Combining N-representability conditions on a budget: 6 electrons in 8 orbitals of vinyllithium with its C3–H6 bond stretched to 1.25 Å

Vinyllithium (C₂H₃Li, SMILES [Li]C=C, with its heavy atoms numbered from the left), with its C3–H6 bond stretched from 1.09 to 1.25 Å. Bond lengths in Å: Li–C2 1.88; C3–H5 1.09. We keep 6 electrons in 8 localized RHF/6-31G* orbitals, and freeze the other 12. Filled in the mean field: 1 = σ(C3–H5), 2 = σ(C3–H6), 3 = σ(Li–C2). Empty: 4 = sp(Li), 5 = p(Li), 6 = σ*(Li–C2), 7 = σ*(C3–H6), 8 = σ*(C3–H5).

H = Σ h_pq E_pq + ½ Σ (pq|rs)(E_pq E_rs − δ_qr E_ps), where E_pq = a_p†a_q + b_p†b_q, and a and b annihilate up and down electrons. Our bounds are for this finite model, defined by these rounded integrals, with h_pq = h_qp, (pq|rs) = (qp|rs) = (rs|pq) and all others zero. Repulsion integrals under 10 were replaced by their mean field. All energies are in millihartree.
h11 = −2575, h22 = −2377, h33 = −1907, h44 = −860, h55 = −985, h66 = −1087, h77 = −1732, h88 = −1691, h12 = −140, h13 = −18, h14 = 12, h16 = 49, h17 = −11, h18 = −214, h23 = 81, h26 = 28, h27 = −264, h28 = −55, h34 = 23, h36 = 197, h37 = 37, h38 = −30, h46 = −97, h47 = 2, h48 = 20, h67 = −2, h68 = 43, h78 = −8
(11|11) = 691, (11|22) = 377, (11|33) = 249, (11|44) = 149, (11|55) = 177, (11|66) = 200, (11|77) = 400, (11|88) = 645, (22|22) = 633, (22|33) = 224, (22|44) = 116, (22|55) = 149, (22|66) = 180, (22|77) = 601, (22|88) = 393, (33|33) = 573, (33|44) = 177, (33|55) = 218, (33|66) = 332, (33|77) = 242, (33|88) = 257, (44|44) = 271, (44|55) = 201, (44|66) = 171, (44|77) = 119, (44|88) = 147, (55|55) = 213, (55|66) = 198, (55|77) = 153, (55|88) = 176, (66|66) = 247, (66|77) = 188, (66|88) = 202, (77|77) = 617, (77|88) = 418, (88|88) = 654
(12|12) = 14, (17|17) = 20, (18|18) = 157, (27|27) = 158, (28|28) = 19, (36|36) = 59, (37|37) = 11, (45|45) = 28, (56|56) = 28, (78|78) = 24
(11|12) = 13, (11|13) = −12, (11|14) = −12, (11|16) = −27, (11|17) = −12, (11|23) = −11, (11|27) = 99, (11|28) = 35, (11|36) = −18, (11|37) = −13, (11|38) = 16, (11|46) = 12, (22|12) = 22, (22|16) = −11, (22|17) = 33, (22|18) = 83, (22|26) = −28, (22|36) = −27, (22|37) = −37, (22|38) = 14, (22|67) = 23, (22|78) = 10, (33|17) = −15, (33|18) = 30, (33|27) = 40, (33|34) = −23, (33|36) = −107, (33|37) = 46, (33|38) = −31, (33|46) = 19, (33|67) = −22, (33|68) = 15, (33|78) = −25, (44|27) = 13, (55|27) = 20, (55|46) = 13, (66|18) = 13, (66|27) = 21, (66|36) = −34, (66|37) = 19, (66|38) = −12, (66|46) = 13, (66|78) = −11, (77|12) = 17, (77|16) = −12, (77|17) = 25, (77|18) = 96, (77|26) = −26, (77|36) = −31, (77|37) = −36, (77|38) = 12, (77|67) = 23, (88|13) = −10, (88|14) = −11, (88|16) = −25, (88|17) = −12, (88|23) = −13, (88|27) = 109, (88|28) = 28, (88|36) = −23, (88|37) = −14, (88|38) = 19, (88|46) = 12
(12|17) = 14, (12|18) = 15, (12|27) = 14, (12|28) = 12, (12|78) = 12, (17|18) = 10, (17|28) = 10, (17|78) = 17, (18|27) = 40, (18|36) = −10, (18|68) = −11, (18|78) = −13, (23|27) = −16, (26|27) = 10, (27|67) = −14, (27|78) = −11, (28|78) = 17, (35|56) = 11, (36|37) = −13, (36|38) = 10, (45|56) = 17

What is the best lower bound on the energy E of the lowest singlet that we can find, if the conditions that we add to P, Q and G may cost 6000 in all? The variational 2-RDM (two-electron reduced density matrix) lower bound, or bootstrap, is a semidefinite program. Its unknowns are the one- and two-body moments (expectation values), and it minimizes ⟨H⟩ under conditions that the true state meets. The moments that it finds, the minimizer, need not be those of any state. They can be taken real, and averaged over spin rotations and the changes of orbitals' signs that leave H unchanged. We start with the sum rules ⟨N⟩ = 6, ⟨E_pq N⟩ = 6⟨E_pq⟩ and ⟨S²⟩ = 0, and with ⟨O†O⟩ ≥ 0 for every O that removes two electrons (the P condition), adds two (Q) or moves one (G).

For orbital 1, say, α1 = a1†a1, β1 = b1†b1, α1′ = 1 − α1, n1 = E11, m1 = 2 − n1, S1 is its spin, and z1, s1 and d1 project on zero, single and double occupation. A configuration lists the number of electrons in each orbital. The upper bound comes from a trial state, here the lowest singlet eigenvector, at −8487.640. Its main configurations, with their weights rounded down, are 22200000 97.3%, 20200020 1.2%, 02200002 0.71%, 22000200 0.42%, 11200011 0.10%, 22100100 0.03%. Numbers are computed in floating point unless they are called proved. Proved bounds are rounded outwards. Unproved energies and gains can be off by 1 in their last digit, as we round them so that they add up. Working uses the printed numbers, an expectation value given without working uses the unrounded moments, and a 0 may be a small number rounded.

P, Q and G give −8489.476, which leaves a gap of 1.836. We show a few of the moments, rounded, in units of 10⁻⁵. We mostly pick ones that differ a lot from the trial state's, or that a test below depends on.
moment | meaning | trial state | minimizer
d7 | σ*(C3–H6) doubly occupied | 1249 | 1325
z2 | σ(C3–H6) empty | 1246 | 1314
m2n6 | holes in σ(C3–H6) times electrons in σ*(Li–C2) | 63 | 1254
m2n8 | holes in σ(C3–H6) times electrons in σ*(C3–H5) | 188 | 515
n6n8 | electrons in σ*(Li–C2) times electrons in σ*(C3–H5) | 39 | 1208
S1·S7 | spin correlation of σ(C3–H5) and σ*(C3–H6) | 25 | 54
E81² | a pair from σ(C3–H5) to σ*(C3–H5) | −17040 | −17652
Against the trial state, the minimizer changes the terms of H that move no electrons by +2.58. Among the others, it saves most on moving a pair from σ(C3–H5) to σ*(C3–H5) (−0.96), then a pair from σ(C3–H6) to σ*(C3–H6) (−0.67), then a pair from σ(Li–C2) to σ*(Li–C2) (−0.44).
With K = n4 + n5 + n6 + n7 + n8 electrons excited, ⟨K(K − 1)⟩/⟨K⟩ would be 1 for double excitations alone. It is 1.02 in the trial state and 1.99 in the minimizer, whose excitations come in larger bunches.

Erdahl's T1 condition is ⟨O†O + OO†⟩ ≥ 0 for any sum O of products of three annihilators. The three-body terms cancel. T2 is like T1, but for products of a creator followed by two annihilators. The negative eigenvalues of the whole T1 matrix, over spin orbitals, add up to −7002 in those units, with most weight on products of the orbitals 378 (9%), 168 (7%), 237 (7%) and 267 (7%). Those of T2 add up to −35101, led by 7†26 (3%), 1†38 (2%), 2†37 (2%) and 2†38 (2%).

To find the numbered tests, we scan thousands of simple inequalities at the minimizer, and pick a few that it breaks, favouring short ones with a large estimated gain.

(1) The spin of σ(C3–H5) can couple to σ*(C3–H6) only while that holds one electron, and S1·S7 is −¾ in a singlet and ¼ in a triplet. So S1·S7 ≤ ¼ s7.
⟨¼ s7 − S1·S7⟩ = ¼(65) − 54 ≈ −38, which is impossible. The trial state gives 14.6.

(2) This tests the amplitude for moving two electrons from σ(C3–H5) and σ*(C3–H6) to σ(C3–H6) and σ*(C3–H5) with the T2 operators u = b7†a2a7, v = b7†a1a8 and w = b8†a1a7, writing (u,v) for ⟨u†v + vu†⟩.
(u,u) = ⟨α2α7β7′ + α2′α7′β7⟩ = ⟨α7 − α2′α7 + α2′β7 − α7β7⟩ = 1358 − 1345 + 1315 − 1325 = 3
(v,v) = ⟨α1β7′α8 + α1′β7α8′⟩ = ⟨α8 + α1′β7 − α1′α8 − β7α8⟩ = 865 + 167 − 857 − 124 = 51
(w,w) = ⟨α1α7β8′ + α1′α7′β8⟩ = ⟨α7 − α1′α7 + α1′β8 − α7β8⟩ = 1358 − 131 + 812 − 124 = 1915
(u,v) = ⟨a1†a8†a7a2⟩ = −5
(u,w) = ⟨−a2†b8†b7a1⟩ = 265
(v,w) = ⟨−a8†b8†b7a7⟩ = −293
For O = 6u − 3v − w, (O,O) = 36(3) + 9(51) + 1915 − 36(−5) − 12(265) + 6(−293) = −2276, which is impossible. The trial state gives 1120.

(3) The spin of σ*(C3–H5) can couple to σ(C3–H6) only while that holds one electron. So S2·S8 ≤ ¼ s2.
⟨¼ s2 − S2·S8⟩ = ¼(98) − 57 = −32.5, which is impossible. The trial state gives 8.5.

(4) This tests the amplitude for moving two electrons from σ(C3–H5) and σ*(C3–H6) to σ(C3–H6) and σ*(C3–H5) with the T1 operators u = a2a7b8, v = a1a8b8 and w = a1a7b7.
(u,u) = ⟨α2α7β8 + α2′α7′β8′⟩ = ⟨α2′ − α2′α7 − α2′β8 + α7β8⟩ = 1363 − 1345 − 148 + 124 = −6, which is already impossible
(v,v) = ⟨α1α8β8 + α1′α8′β8′⟩ = ⟨α1′ − α1′α8 − α1′β8 + α8β8⟩ = 872 − 857 − 812 + 813 = 16
(w,w) = ⟨α1α7β7 + α1′α7′β7′⟩ = ⟨α1′ − α1′α7 − α1′β7 + α7β7⟩ = 872 − 131 − 167 + 1325 = 1899
(u,v) = ⟨a1†a8†a7a2⟩ = −5
(u,w) = ⟨a2†b8†b7a1⟩ = −265
(v,w) = ⟨a8†b8†b7a7⟩ = 293
For O = 4u − 3v + w, (O,O) = 16(−6) + 9(16) + 1899 − 24(−5) + 8(−265) − 6(293) = −1811, which is impossible. The trial state gives 608.

Braces limit O to some orbitals. Three sets in braces give the orbitals for each of O's three factors. Doublet or quartet limits O to that spin. We can ask that a few orbitals have a positive reduced density matrix, with only the electron numbers and spins that the other orbitals can complete. Its higher moments are new unknowns, shared with any other condition on those orbitals.
A condition's cost is its number of Lagrange multipliers: one for an equation or inequality, and r(r + 1)/2 for each spin block with r rows, which makes 6304 for P, Q and G. Its least eigenvalue is that of its matrix at the current minimizer, in the moments' units, with a row for each distinct product of operators. Its gain is the rise in the bound when we add it and solve again. A density matrix has a row for each allowed state. Higher moments are chosen to make the least eigenvalue as large as possible, even where kept conditions share them.
These are the candidates, each tried on its own. Some come from the tests. The others are of types drawn at random, with any orbitals picked from many choices for a large estimated gain, at this minimizer or at the one with another candidate added.
condition | cost | least eigenvalue | gain
(a) (3) for every choice of orbitals | 56 | – | 0.038
(b) density matrix of {1,2,7,8} | 902 | −3.9 | 0.838
(c) density matrix of {3,6,7,8} | 902 | −12 | 0.440
(d) quartet T2 on {3,4,6,7,8} | 1275 | −115 | 0.166
(e) T2 on {1,2,7,8}†{1,2,7}{1,2,8} | 1896 | −157 | 0.746
(f) T1 on {7,8}{1,2,6,8}{1,2,3,4,6,8} | 1987 | −152 | 1.061
(g) T1 on {1,2,4,5,7,8} | 2695 | −111 | 0.726
(h) T1 on {1,2,3,6,7,8} | 2695 | −432 | 1.441

Do the gains add? We try some pairs.
conditions | cost | sum of their gains | gain together
(a) and (d) | 1331 | 0.204 | 0.184
(a) and (h) | 2751 | 1.479 | 1.441
(b) and (c) | 1804 | 1.278 | 1.368
(b) and (g) | 3597 | 1.564 | 0.845
(c) and (d) | 2177 | 0.606 | 0.450
(c) and (f) | 2889 | 1.501 | 1.300
(d) and (f) | 3262 | 1.227 | 1.119
(d) and (g) | 3970 | 0.892 | 0.842
(d) and (h) | 3970 | 1.607 | 1.448
(e) and (g) | 4591 | 1.472 | 0.775
(e) and (h) | 4591 | 2.187 | 1.441
(f) and (h) | 4682 | 2.502 | 1.446
Of these pairs, (f) and (h) overlap most, by 1.056. (b) and (c) help each other most, by 0.090.

These are all the combinations that fit the budget and leave no room for another candidate.
conditions | cost | sum of their gains | gain together
(a), (b), (c), (d) and (e) | 5031 | 2.228 | 1.372
(a), (b), (c), (d) and (f) | 5122 | 2.543 | 1.501
(a), (b), (c), (d) and (g) | 5830 | 2.208 | 1.378
(a), (b), (c), (d) and (h) | 5830 | 2.923 | 1.594
(a), (b), (c), (e) and (f) | 5743 | 3.123 | 1.500
(a), (b), (e) and (g) | 5549 | 2.348 | 0.845
(a), (b), (e) and (h) | 5549 | 3.063 | 1.455
(a), (b), (f) and (g) | 5640 | 2.663 | 1.196
(a), (b), (f) and (h) | 5640 | 3.378 | 1.459
(a), (c), (e) and (g) | 5549 | 1.950 | 1.210
(a), (c), (e) and (h) | 5549 | 2.665 | 1.553
(a), (c), (f) and (g) | 5640 | 2.265 | 1.369
(a), (c), (f) and (h) | 5640 | 2.980 | 1.560
(a), (d), (e) and (f) | 5214 | 2.011 | 1.206
(a), (d), (e) and (g) | 5922 | 1.676 | 0.901
(a), (d), (e) and (h) | 5922 | 2.391 | 1.448
(a), (g) and (h) | 5446 | 2.205 | 1.442
(d), (f) and (g) | 5957 | 1.953 | 1.179
(d), (f) and (h) | 5957 | 2.668 | 1.453
We keep (a), (b), (c), (d) and (h). Adding up the separate gains would have chosen (a), (b), (f) and (h), and lost 0.135.

The gap is now 0.242. What is still wrong with the minimizer?
moment | meaning | trial state | minimizer
m1m3 | holes in σ(C3–H5) times holes in σ(Li–C2) | 35 | 170
m1n6 | holes in σ(C3–H5) times electrons in σ*(Li–C2) | 40 | 140
m3n8 | holes in σ(Li–C2) times electrons in σ*(C3–H5) | 44 | 147
E81² | a pair from σ(C3–H5) to σ*(C3–H5) | −17040 | −17114
E81E72 | electrons from σ(C3–H5) to σ*(C3–H5) and from σ(C3–H6) to σ*(C3–H6) | −5856 | −6034
Against the trial state, the minimizer changes the terms of H that move no electrons by +0.740. Among the others, it saves most on moving two electrons from σ(C3–H5) and σ(C3–H6) to σ*(C3–H6) and σ*(C3–H5) (−0.141), then a pair from σ(C3–H5) to σ*(C3–H5) (−0.116), then a pair from σ(Li–C2) to σ*(Li–C2) (−0.111).

The negative eigenvalues of T1 add up to −246, led by 127 (8%), 128 (7%), 134 (7%) and 148 (7%). Those of T2 add up to −1747, led by 6†36 (5%), 8†14 (3%), 8†18 (3%) and 1†27 (3%).

T2′ extends T2 by letting each of its two squares add its own single annihilators, on any of the same orbitals, to O.
Leaving out each addition in turn would lose 0.000, 0.039, 0.130, 0.000 and 0.222. So quartet T2 on {3,4,6,7,8}, for one, could now be dropped. For comparison, P, Q and G would leave 0.339 with all of T1 at a cost of 15792, or 0.012 with all of T2′ at a cost of 164856.

For the conditions that we kept, the Lagrange multipliers write H as a constant plus terms with nonnegative expectation values (a sum-of-squares certificate, too long to print). Rounding them and the trial state, checking in exact arithmetic and rounding the result outwards proves −8487.882 ≤ E ≤ −8487.639.
Evaluating the certificate in the trial state shows where the remaining gap is, rounded so as to add up: 0.016 in P, 0.012 in Q, 0.115 in G, 0.016 in the density matrix of {1,2,7,8}, 0.033 in the density matrix of {3,6,7,8}, 0.002 in quartet T2 on {3,4,6,7,8} and 0.048 in T1 on {1,2,3,6,7,8}. The other condition has under 0.001.